BeHe₃⁹⁺ as a kite: a two-sided bound from Temple's inequality, with the next level bounded by Sturmians

An electron moves around these fixed nuclei, with positions (x, y, z) in bohr:
  1: charge 4 at (0.107, 0, 0)
  2: charge 2 at (−0.397, 0, 0)
  3: charge 2 at (−0.229, 0.168, 0)
  4: charge 2 at (−0.229, −0.168, 0)
E is the ground-state energy. In atomic units, without the constant repulsion between the nuclei, H = −∇²/2 + V, where V is the sum over the nuclei of −(charge)/(distance from the nucleus). Write Δ for ∇².
A variational calculation with many Gaussians gives E ≈ −24.577 (computed). It guides the search, but the proof does not rely on it. The task is to bound E from both sides, without a basis set. Proved bounds are rounded outwards at each step, and the window comes from the printed bounds.

Let E₁ be the next level among states that are even in y and z, as the lowest one is. On these states (H − E)(H − E₁) ≥ 0, as no level lies between. For a trial state with mean ⟨H⟩ < E₁ and variance σ² = ⟨H²⟩ − ⟨H⟩², that gives
  ⟨H⟩ − σ²/(E₁ − ⟨H⟩) ≤ E ≤ ⟨H⟩ (Temple's inequality).
E₁ may be replaced by a proved lower bound that is still above ⟨H⟩, but not by a variational estimate, which is too high. So first bound E₁ from below.

Let T = (k² − ∇²)/2. By the Birman–Schwinger principle, H has as many levels below −k²/2 as −kT⁻¹V has eigenvalues above k. For one nucleus of charge Z, that operator's eigenvalues are Z/n, and its eigenfunctions are the Sturmians of shell n, which are hydrogen-like orbitals that all have the exponent k. Keep the shells n ≤ N on each nucleus, and raise its other eigenvalues to Z/(N + 1). In the inner product ⟨f|T|g⟩, that gives
  −kT⁻¹V ≤ C + F,
where the number C is the sum of Z/(N + 1) over the nuclei, and F is the sum of Z(1/n − 1/(N + 1)) times the projection on each shell that is kept. F has finite rank, so its eigenvalues are those of a small matrix of the Sturmians' overlaps. These are polynomials times exponentials, such as (1 + kR) exp(−kR) for two 1s Sturmians a distance R apart. If C plus F's second largest eigenvalue on these states is at most k, then E₁ ≥ −k²/2. Each step tries one more shell on each group of nuclei, up to N = 3, and keeps the best if it gains enough. Here are the smallest such k, rounded up, as shells are added, where N is listed for the groups of nuclei {1}, {2} and {3, 4}:
  N | size of the matrix | C | k | F's two largest eigenvalues | −k²/2, rounded down
  1, 1, 1 | 3 | 5.000 | 6.38 | 2.636, 1.379 | −20.4
  2, 1, 1 | 5 | 4.333 | 6.16 | 3.278, 1.820 | −19.0
  1, 2, 1 | 5 | 4.667 | 6.17 | 2.943, 1.503 | −19.1
  1, 1, 2 | 6 | 4.333 | 6.04 | 3.288, 1.701 | −18.3 (kept)
  2, 1, 2 | 8 | 3.667 | 5.79 | 3.958, 2.116 | −16.8 (kept)
  1, 2, 2 | 8 | 4.000 | 5.85 | 3.632, 1.846 | −17.2
  1, 1, 3 | 12 | 4.000 | 5.98 | 3.617, 1.971 | −17.9
  3, 1, 2 | 12 | 3.333 | 5.75 | 4.294, 2.416 | −16.6
  2, 2, 2 | 10 | 3.333 | 5.58 | 4.313, 2.241 | −15.6 (kept)
  2, 1, 3 | 14 | 3.333 | 5.71 | 4.299, 2.371 | −16.4
One more step, not shown, raises the bound by less than 5% of its distance from the computed E, so it is not kept. At k = 5.58, the condition was verified in interval arithmetic, which proves E₁ ≥ −15.6.

Terms that are alike share a coefficient, and are written as sums:
  Σ is over all the nuclei
  Σ_A is over nucleus 1
  Σ_B is over nucleus 2
  Σ_C is over nuclei 3 and 4
  Σ_K is over the pairs (2, 3) and (2, 4), 0.24 apart
  Σ_L is over the pair (3, 4), 0.34 apart
  Σ_M is over the pairs (1, 3) and (1, 4), 0.38 apart
  Σ_N is over the pair (1, 2), 0.50 apart
  Σ_U is over the triples (1, 2, 3) and (1, 2, 4)
Inside a sum, a, b and d are the electron's distances from the first, second and third nucleus. So |∇a| = 1 and Δa = 2/a, and c = ∇a·∇b is the cosine of the angle between the directions to the two nuclei. Also r² = x² + y² + z².

Now take ψ = P, with P a combination of Slater-like functions, so that Hψ = VP − ΔP/2. The variance is the mean square of Hψ/ψ − ⟨H⟩, the deviation of the local energy. The tables of regions show where that is large, but do not steer the search. Each round scans a fixed list of functions, with exponents and constants sized from the variational calculation, skipping any that are nearly combinations of those in use. Of the candidates that do not raise ⟨H⟩ too far, it keeps the one that gives the least σ². The others shown are sampled afterwards, favouring a low σ² or ⟨H⟩ but leaving out near-ties with the one kept. These rounds are only computed, and the last state is then treated rigorously.

Using the computed E, draw an exponent at random near 0.9√(−2E), and round it. Start with equal orbitals on all the nuclei, P = Σ(exp(−6.1a)).
Then ⟨H⟩ ≈ −23.7 and σ² ≈ 94. Temple's correction is about 94/8.1 ≈ 12.

Round 1. The variance comes from these regions:
  region | probability | share of σ² | mean deviation there
  within 0.1 of nucleus 1 | 2% | 3% | 2
  within 0.1 of nucleus 2 | 4% | 26% | 15
  within 0.1 of nucleus 3 or 4 | 7% | 53% | 15
  in between | 84% | 18% | −2.0
  over 0.5 from every nucleus | 3% | under 0.5% | 0.5
Some of the candidates have these Laplacians:
  f = Σ_A(a exp(−20a)), Δf = Σ_A((2/a − 80 + 400a) exp(−20a)).
  f = Σ_C(a exp(−6.1a)), Δf = Σ_C((2/a − 24.4 + 37.21a) exp(−6.1a)).
  f = exp(−10√(0.2 + r²)), Δf = (100r²/(0.2 + r²) + 10r²/((0.2 + r²)√(0.2 + r²)) − 30/√(0.2 + r²)) exp(−10√(0.2 + r²)).
  f = Σ_C(a² exp(−20a)), Δf = Σ_C((6 − 120a + 400a²) exp(−20a)).
  f = Σ_A(a² exp(−6.1a)), Δf = Σ_A((6 − 36.6a + 37.21a²) exp(−6.1a)).
With the coefficients that minimize σ² for each of the 90 candidates, the results include:
  function | its coefficient | ⟨H⟩ | σ²
  Σ_U(exp(−2.1a − 2.1b − 2.1d)) | 8.4 | −24.15 | 12.0
  Σ_A(a exp(−20a)) | 1.3 | −23.71 | 93.2
  Σ_C(a exp(−6.1a)) | 3.2 | −23.61 | 22.5
  exp(−10√(0.2 + r²)) | 99 | −24.46 | 27.4
  Σ_C(a² exp(−20a)) | 81 | −23.63 | 60.6
  Σ_A(a² exp(−6.1a)) | 15 | −22.62 | 62.0
Keep Σ_U(exp(−2.1a − 2.1b − 2.1d)). Rounded, P = Σ(exp(−6.1a)) + 8 Σ_U(exp(−2.1a − 2.1b − 2.1d)).
Then ⟨H⟩ ≈ −24.2 and σ² ≈ 12. Temple's correction is about 12/8.6 ≈ 1.4.

Round 2. The variance comes from these regions:
  region | probability | share of σ² | mean deviation there
  within 0.1 of nucleus 1 | 2% | 44% | −14
  within 0.1 of nucleus 2 | 3% | 25% | 7
  within 0.1 of nucleus 3 or 4 | 6% | 6% | 2.6
  in between | 86% | 25% | −0.2
  over 0.5 from every nucleus | 3% | under 0.5% | 0.8
Some of the candidates have these Laplacians:
  f = Σ_B(a exp(−20a)), Δf = Σ_B((2/a − 80 + 400a) exp(−20a)).
  f = Σ_M(exp(−4.88a − 1.22b)), Δf = Σ_M((−9.76/a − 2.44/b + 1.4884(17 + 8c)) exp(−4.88a − 1.22b)).
  f = Σ_K(exp(−5a − 5b)), Δf = Σ_K((−10/a − 10/b + 50 + 50c) exp(−5a − 5b)).
  f = Σ_N(b exp(−6.1a)), Δf = Σ_N((2/b − 12.2b/a + 37.21b − 12.2c) exp(−6.1a)).
With the coefficients that minimize σ² for each of the 89 candidates, the results include:
  function | its coefficient | ⟨H⟩ | σ²
  Σ_B(a exp(−20a)) | 2.6 | −24.146 | 11.6
  Σ_M(exp(−4.88a − 1.22b)) | 3.8 | −24.567 | 0.979
  Σ_K(exp(−5a − 5b)) | −1.3 | −24.300 | 7.23
  Σ_N(b exp(−6.1a)) | 8.2 | −24.475 | 4.03
Keep Σ_M(exp(−4.88a − 1.22b)). Rounded, P = Σ(exp(−6.1a)) + 9 Σ_U(exp(−2.1a − 2.1b − 2.1d)) + 4 Σ_M(exp(−4.88a − 1.22b)).
Then ⟨H⟩ ≈ −24.57 and σ² ≈ 0.99. Temple's correction is about 0.99/9.0 ≈ 0.11.

Round 3. The variance comes from these regions:
  region | probability | share of σ² | mean deviation there
  within 0.1 of nucleus 1 | 4% | 7% | 0.4
  within 0.1 of nucleus 2 | 2% | 47% | 2.9
  within 0.1 of nucleus 3 or 4 | 5% | 14% | −1.5
  in between | 86% | 25% | −0.1
  over 0.5 from every nucleus | 3% | 7% | 1.3
Some of the candidates have these Laplacians:
  f = y² exp(−10√(0.2 + r²)), Δf = (2 + 100r²y²/(0.2 + r²) + 10r²y²/((0.2 + r²)√(0.2 + r²)) − 70y²/√(0.2 + r²)) exp(−10√(0.2 + r²)).
  f = Σ_B(exp(−6.1a)/(0.3 + a)), Δf = Σ_B((−12.2/(a(0.3 + a)) + 37.21/(0.3 + a) − 2/(a(0.3 + a)²) + 12.2/(0.3 + a)² + 2/(0.3 + a)³) exp(−6.1a)).
  f = Σ_M(exp(−3.05a − 6.1b)), Δf = Σ_M((−6.1/a − 12.2/b + 9.3025(5 + 4c)) exp(−3.05a − 6.1b)).
  f = Σ_A(a³ exp(−6.1a)), Δf = Σ_A((12a − 48.8a² + 37.21a³) exp(−6.1a)).
  f = Σ_L(exp(−3.05a − 3.05b)), Δf = Σ_L((−6.1/a − 6.1/b + 18.605(1 + c)) exp(−3.05a − 3.05b)).
With the coefficients that minimize σ² for each of the 88 candidates, the results include:
  function | its coefficient | ⟨H⟩ | σ²
  y² exp(−10√(0.2 + r²)) | no gain (meaning under about 1%)
  Σ_B(exp(−6.1a)/(0.3 + a)) | −0.12 | −24.570 | 0.331
  Σ_M(exp(−3.05a − 6.1b)) | 0.87 | −24.567 | 0.808
  Σ_A(a³ exp(−6.1a)) | −3.7 | −24.571 | 0.930
  Σ_L(exp(−3.05a − 3.05b)) | 2.9 | −24.569 | 0.380
Keep Σ_B(exp(−6.1a)/(0.3 + a)). Rounded, P = Σ(exp(−6.1a)) + 7.4 Σ_U(exp(−2.1a − 2.1b − 2.1d)) + 3 Σ_M(exp(−4.88a − 1.22b)) − 0.12 Σ_B(exp(−6.1a)/(0.3 + a)).
Then ⟨H⟩ ≈ −24.570 and σ² ≈ 0.33. Temple's correction is about 0.33/9.0 ≈ 0.037.

Round 4. The variance comes from these regions:
  region | probability | share of σ² | mean deviation there
  within 0.1 of nucleus 1 | 4% | 15% | −0.1
  within 0.1 of nucleus 2 | 2% | 8% | 0.4
  within 0.1 of nucleus 3 or 4 | 5% | 7% | −0.2
  in between | 86% | 49% | −0.05
  over 0.5 from every nucleus | 3% | 21% | 1.3
Some of the candidates have these Laplacians:
  f = Σ_A(exp(−6.1a)/(0.3 + a)), Δf = Σ_A((−12.2/(a(0.3 + a)) + 37.21/(0.3 + a) − 2/(a(0.3 + a)²) + 12.2/(0.3 + a)² + 2/(0.3 + a)³) exp(−6.1a)).
  f = Σ_K(ab exp(−5a − 5b)), Δf = Σ_K((2a/b + 2b/a − 10a(2 + c) − 10b(2 + c) + 2c + 50ab(1 + c)) exp(−5a − 5b)).
With the coefficients that minimize σ² for each of the 87 candidates, the results include:
  function | its coefficient | ⟨H⟩ | σ²
  Σ_A(a³ exp(−6.1a)) | −4.1 | −24.5750 | 0.247
  Σ_U(abd exp(−2.1a − 2.1b − 2.1d)) | −2.9 | −24.5754 | 0.238
  Σ_A(exp(−6.1a)/(0.3 + a)) | no gain
  Σ_K(ab exp(−5a − 5b)) | 4.9 | −24.5685 | 0.295
Keep Σ_U(abd exp(−2.1a − 2.1b − 2.1d)). Rounded, P = Σ(exp(−6.1a)) + 7.7 Σ_U(exp(−2.1a − 2.1b − 2.1d)) + 3 Σ_M(exp(−4.88a − 1.22b)) − 0.12 Σ_B(exp(−6.1a)/(0.3 + a)) − 3 Σ_U(abd exp(−2.1a − 2.1b − 2.1d)).
Then ⟨H⟩ ≈ −24.575 and σ² ≈ 0.24. Temple's correction is about 0.24/9.0 ≈ 0.027.

Round 5. The variance comes from these regions:
  region | probability | share of σ² | mean deviation there
  within 0.1 of nucleus 1 | 4% | 20% | within ±0.05
  within 0.1 of nucleus 2 | 2% | 16% | 0.9
  within 0.1 of nucleus 3 or 4 | 5% | 10% | 0.1
  in between | 86% | 52% | −0.03
  over 0.5 from every nucleus | 3% | 2% | 0.20
Some of the candidates have these Laplacians:
  f = Σ_M(exp(−3.05a − 3.05b)/(a + b)), Δf = Σ_M((−6.1/(a(a + b)) − 6.1/(b(a + b)) + 18.605(1 + c)/(a + b) − 2/(a(a + b)²) − 2/(b(a + b)²) + 12.2(1 + c)/(a + b)² + 4(1 + c)/(a + b)³) exp(−3.05a − 3.05b)).
  f = Σ_N(exp(−10a − 10b)), Δf = Σ_N((−20/a − 20/b + 200 + 200c) exp(−10a − 10b)).
  f = Σ_L((a − b) exp(−6.1a) + (b − a) exp(−6.1b)), Δf = Σ_L((2/a − 12.2(a − b)/a − 2/b + 12.2(c − 1) + 37.21(a − b)) exp(−6.1a) + (−2/a + 2/b − 12.2(b − a)/b + 12.2(c − 1) + 37.21(b − a)) exp(−6.1b)).
With the coefficients that minimize σ² for each of the 86 candidates, the results include:
  function | its coefficient | ⟨H⟩ | σ²
  Σ_M(exp(−3.05a − 3.05b)/(a + b)) | −0.13 | −24.5761 | 0.143
  Σ_N(b exp(−6.1a)) | 0.84 | −24.5753 | 0.180
  Σ_N(exp(−10a − 10b)) | −16 | −24.5761 | 0.115
  Σ_L((a − b) exp(−6.1a) + (b − a) exp(−6.1b)) | 0.33 | −24.5754 | 0.205
Keep Σ_N(exp(−10a − 10b)). Rounded, P = Σ(exp(−6.1a)) + 8 Σ_U(exp(−2.1a − 2.1b − 2.1d)) + 3.3 Σ_M(exp(−4.88a − 1.22b)) − 0.1 Σ_B(exp(−6.1a)/(0.3 + a)) − 3.5 Σ_U(abd exp(−2.1a − 2.1b − 2.1d)) − 16 Σ_N(exp(−10a − 10b)).
Then ⟨H⟩ ≈ −24.576 and σ² ≈ 0.12. Temple's correction is about 0.12/9.0 ≈ 0.013.
One more round still finds a gain, but only five rounds were planned, so stop here.

For the last state kept, integration with interval arithmetic on boxes, with separate bounds at the nuclei and far away, gives −24.5772 ≤ ⟨H⟩ ≤ −24.5750 and σ² ≤ 0.118. Temple's correction is at most 0.118/8.97 ≤ 0.0132, which proves −24.5904 ≤ E ≤ −24.5750, a window of 0.015.